H₄³⁺ as a rectangle, lowest π state: a lower bound from the local energy of a combination of Slater functions

An electron moves around these fixed nuclei, with positions (x, y, z) in bohr:
  1: charge 1 at (2.8, 2, 0)
  2: charge 1 at (2.8, −2, 0)
  3: charge 1 at (−2.8, 2, 0)
  4: charge 1 at (−2.8, −2, 0)
E is the lowest level that is odd in z. In atomic units, without the constant repulsion between the nuclei, H = −∇²/2 + V, where V is the sum over the nuclei of −(charge)/(distance from the nucleus). The lowest such state is χ = z times a positive function, as it has no nodes beyond those that its symmetry forces. Since ∇²χ = 0, ∇²(χf) = χΔf, where Δf = ∇²f + 2∇χ·∇f/χ.
A variational calculation with many Gaussians gives E ≈ −0.7096 (computed). The task is to prove a lower bound without a basis set.

Terms that are alike share a coefficient, and are written as sums:
  Σ is over all the nuclei
  Σ_K is over the pairs (1, 2) and (3, 4), 4.0 apart
  Σ_L is over the pairs (1, 3) and (2, 4), 5.6 apart
  Σ_M is over the pairs (1, 4) and (2, 3), 6.9 apart
Inside a sum, a is the electron's distance from the first nucleus and b from the second. So |∇a| = 1 and Δa = 4/a, and c = ∇a·∇b is the cosine of the angle between the directions to the two nuclei. Also r² = x² + y² + z².

For a positive function P, which may have cusps but no kink across a surface, the local energy of φ = χP is
  W = Hφ/φ = V − ΔP/(2P).
For any state ψ of this symmetry, integration by parts gives ⟨ψ|H − W|ψ⟩ = ∫|∇ψ − ψ∇φ/φ|²/2 ≥ 0, so E ≥ inf W (Barta's inequality). If P is a linear combination of fixed functions, W ≥ a given bound is one linear constraint on the coefficients for each point, so the best bound comes from linear programs, and needs no integrals. Only a few constraints are active. Adding a multiple of f to P changes W at the rate ((V − W)f − Δf/2)/P. The sum of these rates, weighted by the active constraints' Lagrange multipliers, is the rate at which the best bound starts to change, so it gives the coefficient's sign. The exception is an f that outgrows P far away, as a negative coefficient would then make P negative. Limits are for ε → 0⁺. Where W diverges, the constraint is that its leading coefficient is not negative, and the rates are those of that coefficient. The rates use the printed coefficients. Multipliers and optimized values are only computed. The multipliers add up to 1, apart from those where W diverges, and negligible ones are left out. “Proved” means that P > 0 and W ≥ the bound were verified for all configurations by interval arithmetic on boxes, with 1/r as a coordinate far away, and with each pole bounded through its coefficient. Proved bounds are rounded down, and the gaps and their percentages come from the bounds and E as printed.

Far away, W tends to −k²/2 if P falls off as exp(−kr), so the bound can only approach E if k ≤ √(−2E) ≈ 1.19. Start with equal orbitals on all the nuclei, P = Σ(exp(−1.1a)). At a nucleus, W has a pole with coefficient 2.2/P minus the charge. For one nucleus of each kind:
  nucleus 1: P ≈ 1.015, coefficient 1.167
No pole is negative, and E ≥ −1.13 is proved, which leaves a gap of 0.42 to the computed E. W is lowest at (0, 0, 0), 3.4 from nuclei 1, 2, 3 and 4, which is constraint (1).

Each new term comes from a scan of simple ones, with exponents and constants sized from the variational calculation. Every candidate in turn is added, with all the coefficients roughly optimized, and is set aside if that fails or makes them very large. One of the rest is picked by how close its bound comes to the computed E, with a penalty for a long formula. The other candidates shown are sampled afterwards, favouring those that gain, but leaving out any that beat it or nearly tie. Pairs of the candidates shown are tried too, though some may be skipped. A pair is kept only if it looks clearly better than those tried that include the term picked and have no tiny coefficient. The search also tries dropping a term that it added earlier. These tries are reported only when they are adopted.

Round 1. About 70 candidates are tried for a term βf, including these:
  f = Σ_M(exp(−0.55a − 0.55b)/(a + b)), Δf = Σ_M((−2.2/(a(a + b)) − 2.2/(b(a + b)) + 0.605(1 + c)/(a + b) − 4/(a(a + b)²) − 4/(b(a + b)²) + 2.2(1 + c)/(a + b)² + 4(1 + c)/(a + b)³) exp(−0.55a − 0.55b)).
  f = Σ(exp(−3a)), Δf = Σ((9 − 12/a) exp(−3a)).
  f = Σ_M((a − b) exp(−1.1a) + (b − a) exp(−1.1b)), Δf = Σ_M((4/a − 4.4(a − b)/a − 4/b + 2.2(c − 1) + 1.21(a − b)) exp(−1.1a) + (−4/a + 4/b − 4.4(b − a)/b + 2.2(c − 1) + 1.21(b − a)) exp(−1.1b)).
  f = z² exp(−2√(10 + r²)), Δf = (6 + 4r²z²/(10 + r²) + 2r²z²/((10 + r²)√(10 + r²)) − 18z²/√(10 + r²)) exp(−2√(10 + r²)).
  f = Σ(exp(−2a)), Δf = Σ((4 − 8/a) exp(−2a)).
  f = Σ_M(exp(−0.55a − 0.55b)), Δf = Σ_M((−2.2/a − 2.2/b + 0.605(1 + c)) exp(−0.55a − 0.55b)).
With all the coefficients optimized again:
  f | rate at (1) | best β | bound
  Σ_M(exp(−0.55a − 0.55b)/(a + b)) | 0.056 | 38 | −0.844
  Σ(exp(−3a)) | −0.0040 | no gain (meaning under about 1% of what is left to gain)
  Σ_M((a − b) exp(−1.1a) + (b − a) exp(−1.1b)) | 2.2 | 0.11 | −0.878
  z² exp(−2√(10 + r²)) | −0.059 | −0.62 | −1.103
  Σ(exp(−2a)) | −0.039 | −0.40 | −1.112
  Σ_M(exp(−0.55a − 0.55b)) | 0.30 | 4.6 | −0.836
Keep Σ_M(exp(−0.55a − 0.55b)), so that P = Σ(exp(−1.1a)) + β Σ_M(exp(−0.55a − 0.55b)).
With β = 5, E ≥ −0.836 is proved, which leaves a gap of 0.13.
At the optimum, the active constraint is:
  (1) (3.1, 0, 0), 2.0 from nuclei 1 and 2: multiplier 1

Round 2. About 70 candidates are tried for a term γf, including these:
  f = Σ_M((a² − b²) exp(−2a) + (b² − a²) exp(−2b)), Δf = Σ_M((−16a + 8b²/a + 4a² − 4b² + 8bc) exp(−2a) + (8a²/b − 16b − 4a² + 8ac + 4b²) exp(−2b)).
  f = Σ_K(exp(−0.55a − 0.55b)), Δf = Σ_K((−2.2/a − 2.2/b + 0.605(1 + c)) exp(−0.55a − 0.55b)).
  f = Σ(a exp(−3a)), Δf = Σ((4/a − 18 + 9a) exp(−3a)).
  f = Σ_K(exp(−0.55a − 0.55b)/(a + b)), Δf = Σ_K((−2.2/(a(a + b)) − 2.2/(b(a + b)) + 0.605(1 + c)/(a + b) − 4/(a(a + b)²) − 4/(b(a + b)²) + 2.2(1 + c)/(a + b)² + 4(1 + c)/(a + b)³) exp(−0.55a − 0.55b)).
  f = y² exp(−1.1√(10 + r²))/(10 + r²), Δf = (2/(10 + r²) − 9.9y²/((10 + r²)√(10 + r²)) − 18y²/(10 + r²)² + 1.21r²y²/(10 + r²)² + 5.5r²y²/((10 + r²)²√(10 + r²)) + 8r²y²/(10 + r²)³) exp(−1.1√(10 + r²)).
  f = Σ_L((a + b)² exp(−0.55a − 0.55b)), Δf = Σ_L((8(a + b)/a − 2.2(a + b)²/a + 8(a + b)/b − 2.2(a + b)²/b + 4(1 + c) − 4.4(1 + c)(a + b) + 0.605(1 + c)(a + b)²) exp(−0.55a − 0.55b)). It outgrows P far away, so γ ≥ 0.
With all the coefficients optimized again:
  f | rate at (1) | best γ | bound
  Σ_M((a² − b²) exp(−2a) + (b² − a²) exp(−2b)) | 3.2 | 0.0082 | −0.810
  Σ_K(exp(−0.55a − 0.55b)) | 0.20 | 2.6 | −0.782
  Σ(a exp(−3a)) | −0.029 | −2.1 | −0.800
  Σ_K(exp(−0.55a − 0.55b)/(a + b)) | 0.088 | 14 | −0.798
  y² exp(−1.1√(10 + r²))/(10 + r²) | −0.0012 | −1.8 | −0.834
  Σ_L((a + b)² exp(−0.55a − 0.55b)) | −0.75 | no gain
Keep Σ_K(exp(−0.55a − 0.55b)), so that P = Σ(exp(−1.1a)) + β Σ_M(exp(−0.55a − 0.55b)) + γ Σ_K(exp(−0.55a − 0.55b)).
With γ = 3 and β = 60, E ≥ −0.783 is proved, which leaves a gap of 0.073.
At the optimum, the active constraints are:
  (1) (0.9, 5, 0), 3.6 from nucleus 1: multiplier 0.89
  (2) (4.9, 0, 1.6), 3.3 from nuclei 1 and 2: multiplier 0.11

Round 3. So far k = 1.1. Try other values in P = Σ(exp(−ka)) + β Σ_M(exp(−0.5ka − 0.5kb)) + γ Σ_K(exp(−0.5ka − 0.5kb)), optimizing the coefficients for each:
  k = 0.85: −0.7865
  k = 0.95: −0.7574
  k = 1: −0.7568
  k = 1.1: −0.7824
Keep k = 1, so that P = Σ(exp(−a)) + β Σ_M(exp(−0.5a − 0.5b)) + γ Σ_K(exp(−0.5a − 0.5b)).
With γ = 3 and β = 40, E ≥ −0.757 is proved, which leaves a gap of 0.047.
At the optimum, the active constraints are:
  (1) (0.8, 3.8, 0), 2.7 from nucleus 1: multiplier 0.88
  (2) (3.7, 0, 0.9), 2.4 from nuclei 1 and 2: multiplier 0.12

Round 4. About 70 candidates are tried for a term δf, including these:
  f = Σ_K(ab exp(−0.5a − 0.5b)), Δf = Σ_K((4a/b + 4b/a − 3a − 3b + 2c + 0.5ab − ac − bc + 0.5abc) exp(−0.5a − 0.5b)). It outgrows P far away, so δ ≥ 0.
  f = Σ_L(ab exp(−0.5a − 0.5b)), Δf = Σ_L((4a/b + 4b/a − 3a − 3b + 2c + 0.5ab − ac − bc + 0.5abc) exp(−0.5a − 0.5b)). It outgrows P far away, so δ ≥ 0.
  f = Σ_L(exp(−a − 0.5b) + exp(−0.5a − b)), Δf = Σ_L((−4/a − 2/b + 1.25 + c) exp(−a − 0.5b) + (−2/a − 4/b + 1.25 + c) exp(−0.5a − b)).
  f = y² exp(−2√(10 + r²)), Δf = (2 + 4r²y²/(10 + r²) + 2r²y²/((10 + r²)√(10 + r²)) − 18y²/√(10 + r²)) exp(−2√(10 + r²)).
  f = Σ(a exp(−2a)), Δf = Σ((4/a − 12 + 4a) exp(−2a)).
  f = Σ_L(exp(−0.5a − 0.5b)), Δf = Σ_L((−2/a − 2/b + 0.5 + 0.5c) exp(−0.5a − 0.5b)).
With all the coefficients optimized again:
  f | rates at (1), (2) | weighted sum | best δ | bound
  Σ_K(ab exp(−0.5a − 0.5b)) | −0.0087, −0.045 | −0.013 | no gain
  Σ_L(ab exp(−0.5a − 0.5b)) | 0.050, −0.049 | 0.038 | 0.072 | −0.755
  Σ_L(exp(−a − 0.5b) + exp(−0.5a − b)) | 0.0062, −0.0019 | 0.0052 | 7.8 | −0.743
  y² exp(−2√(10 + r²)) | 0.00021, −0.000040 | 0.00018 | 62 | −0.752
  Σ(a exp(−2a)) | −0.0052, −0.0067 | −0.0054 | −0.87 | −0.753
  Σ_L(exp(−0.5a − 0.5b)) | 0.013, −0.0035 | 0.011 | 11 | −0.727
Keep Σ_L(exp(−0.5a − 0.5b)), so that P = Σ(exp(−a)) + β Σ_M(exp(−0.5a − 0.5b)) + γ Σ_K(exp(−0.5a − 0.5b)) + δ Σ_L(exp(−0.5a − 0.5b)).
With δ = 10, γ = 12 and β = 32, E ≥ −0.7274 is proved, which leaves a gap of 0.018.
At the optimum, the active constraints are:
  (1) (2.3, 2, 2.5), 2.5 from nucleus 1: multiplier 0.63
  (2) (1.9, 1.2, 2.7), 3.0 from nucleus 1: multiplier 0.37

Round 5. About 70 candidates are tried for a term ηf, including these:
  f = Σ_L((a + b) exp(−0.5a − 0.5b)), Δf = Σ_L((4/a + 4/b − 6 − 2a/b − 2b/a + 0.5a + 0.5b − 2c + 0.5ac + 0.5bc) exp(−0.5a − 0.5b)). It outgrows P far away, so η ≥ 0.
  f = Σ_K(exp(−a − 0.5b) + exp(−0.5a − b)), Δf = Σ_K((−4/a − 2/b + 1.25 + c) exp(−a − 0.5b) + (−2/a − 4/b + 1.25 + c) exp(−0.5a − b)).
  f = x² exp(−2√(10 + r²)), Δf = (2 + 4r²x²/(10 + r²) + 2r²x²/((10 + r²)√(10 + r²)) − 18x²/√(10 + r²)) exp(−2√(10 + r²)).
  f = Σ_M((a + b) exp(−0.5a − 0.5b)), Δf = Σ_M((4/a + 4/b − 6 − 2a/b − 2b/a + 0.5a + 0.5b − 2c + 0.5ac + 0.5bc) exp(−0.5a − 0.5b)). It outgrows P far away, so η ≥ 0.
  f = exp(−√(10 + r²)), Δf = (r²/(10 + r²) + r²/((10 + r²)√(10 + r²)) − 5/√(10 + r²)) exp(−√(10 + r²)).
  f = Σ_M(b² exp(−a) + a² exp(−b)), Δf = Σ_M((10 − 4b²/a + b² − 4bc) exp(−a) + (10 − 4a²/b + a² − 4ac) exp(−b)). It outgrows P far away, so η ≥ 0.
  f = Σ_K(exp(−a − b)), Δf = Σ_K((−4/a − 4/b + 2 + 2c) exp(−a − b)).
With all the coefficients optimized again:
  f | rates at (1), (2) | weighted sum | best η | bound
  Σ_L((a + b) exp(−0.5a − 0.5b)) | 0.0040, 0.00074 | 0.0028 | 0.45 | −0.7268
  Σ_K(exp(−a − 0.5b) + exp(−0.5a − b)) | −0.0014, −0.0014 | −0.0014 | −3.8 | −0.7219
  x² exp(−2√(10 + r²)) | 0.000012, 0.000053 | 0.000027 | 38 | −0.7267
  Σ_M((a + b) exp(−0.5a − 0.5b)) | 0.00095, 0.0041 | 0.0021 | 0.53 | −0.7268
  exp(−√(10 + r²)) | −0.00039, 0.000063 | −0.00022 | −14 | −0.7233
  Σ_M(b² exp(−a) + a² exp(−b)) | 0.017, −0.40 | −0.14 | no gain
  Σ_K(exp(−a − b)) | −0.00034, −0.00030 | −0.00033 | −16 | −0.7231
Keep Σ_K(exp(−a − 0.5b) + exp(−0.5a − b)), so that P = Σ(exp(−a)) + β Σ_M(exp(−0.5a − 0.5b)) + γ Σ_K(exp(−0.5a − 0.5b)) + δ Σ_L(exp(−0.5a − 0.5b)) + η Σ_K(exp(−a − 0.5b) + exp(−0.5a − b)).
With η = −4, δ = 8, γ = 12 and β = 28, E ≥ −0.7221 is proved, which leaves a gap of 0.013.
At the optimum, the active constraints are:
  (1) (1.9, 1.6, 2.3), 2.5 from nucleus 1: multiplier 0.97
  (2) (2.9, 1.2, 0), 0.81 from nucleus 1: multiplier 0.03

Round 6. About 60 candidates are tried for a term ζf, including these:
  f = Σ_L(exp(−b)/(3 + a) + exp(−a)/(3 + b)), Δf = Σ_L((−4/(a(3 + b)) + 1/(3 + b) − 4/(b(3 + b)²) + 2c/(3 + b)² + 2/(3 + b)³) exp(−a) + (−4/(b(3 + a)) + 1/(3 + a) − 4/(a(3 + a)²) + 2c/(3 + a)² + 2/(3 + a)³) exp(−b)).
  f = Σ_L((a + b)² exp(−0.5a − 0.5b)), Δf = Σ_L((8(a + b)/a − 2(a + b)²/a + 8(a + b)/b − 2(a + b)²/b + 4(1 + c) − 4(1 + c)(a + b) + 0.5(1 + c)(a + b)²) exp(−0.5a − 0.5b)). It outgrows P far away, so ζ ≥ 0.
  f = exp(−√(10 + r²)).
  f = exp(−2√(10 + r²)), Δf = (4r²/(10 + r²) + 2r²/((10 + r²)√(10 + r²)) − 10/√(10 + r²)) exp(−2√(10 + r²)).
  f = Σ_M(b exp(−a) + a exp(−b)), Δf = Σ_M((4/b − 4b/a + b − 2c) exp(−a) + (4/a − 4a/b + a − 2c) exp(−b)). It outgrows P far away, so ζ ≥ 0.
With all the coefficients optimized again:
  f | rates at (1), (2) | weighted sum | best ζ | bound
  Σ_L(exp(−b)/(3 + a) + exp(−a)/(3 + b)) | −0.00014, 0.012 | 0.00022 | 15 | −0.7216
  Σ_L((a + b)² exp(−0.5a − 0.5b)) | −0.055, −0.55 | −0.070 | no gain
  exp(−√(10 + r²)) | −0.00031, −0.0034 | −0.00040 | −12 | −0.7185
  exp(−2√(10 + r²)) | −0.000027, −0.000050 | −0.000028 | −40 | −0.7207
  Σ_M(b exp(−a) + a exp(−b)) | −0.035, 0.59 | −0.016 | no gain
Keep exp(−√(10 + r²)), so that P = Σ(exp(−a)) + β Σ_M(exp(−0.5a − 0.5b)) + γ Σ_K(exp(−0.5a − 0.5b)) + δ Σ_L(exp(−0.5a − 0.5b)) + η Σ_K(exp(−a − 0.5b) + exp(−0.5a − b)) + ζ exp(−√(10 + r²)).
With ζ = −13, η = −3, δ = 5, γ = 8.5 and β = 38, E ≥ −0.7187 is proved, which leaves a gap of 0.0091.

In all, P = Σ(exp(−a)) + 38 Σ_M(exp(−0.5a − 0.5b)) + 8.5 Σ_K(exp(−0.5a − 0.5b)) + 5 Σ_L(exp(−0.5a − 0.5b)) − 3 Σ_K(exp(−a − 0.5b) + exp(−0.5a − b)) − 13 exp(−√(10 + r²))
gives E ≥ −0.7187. The gap is 1.3% of the binding energy, −E.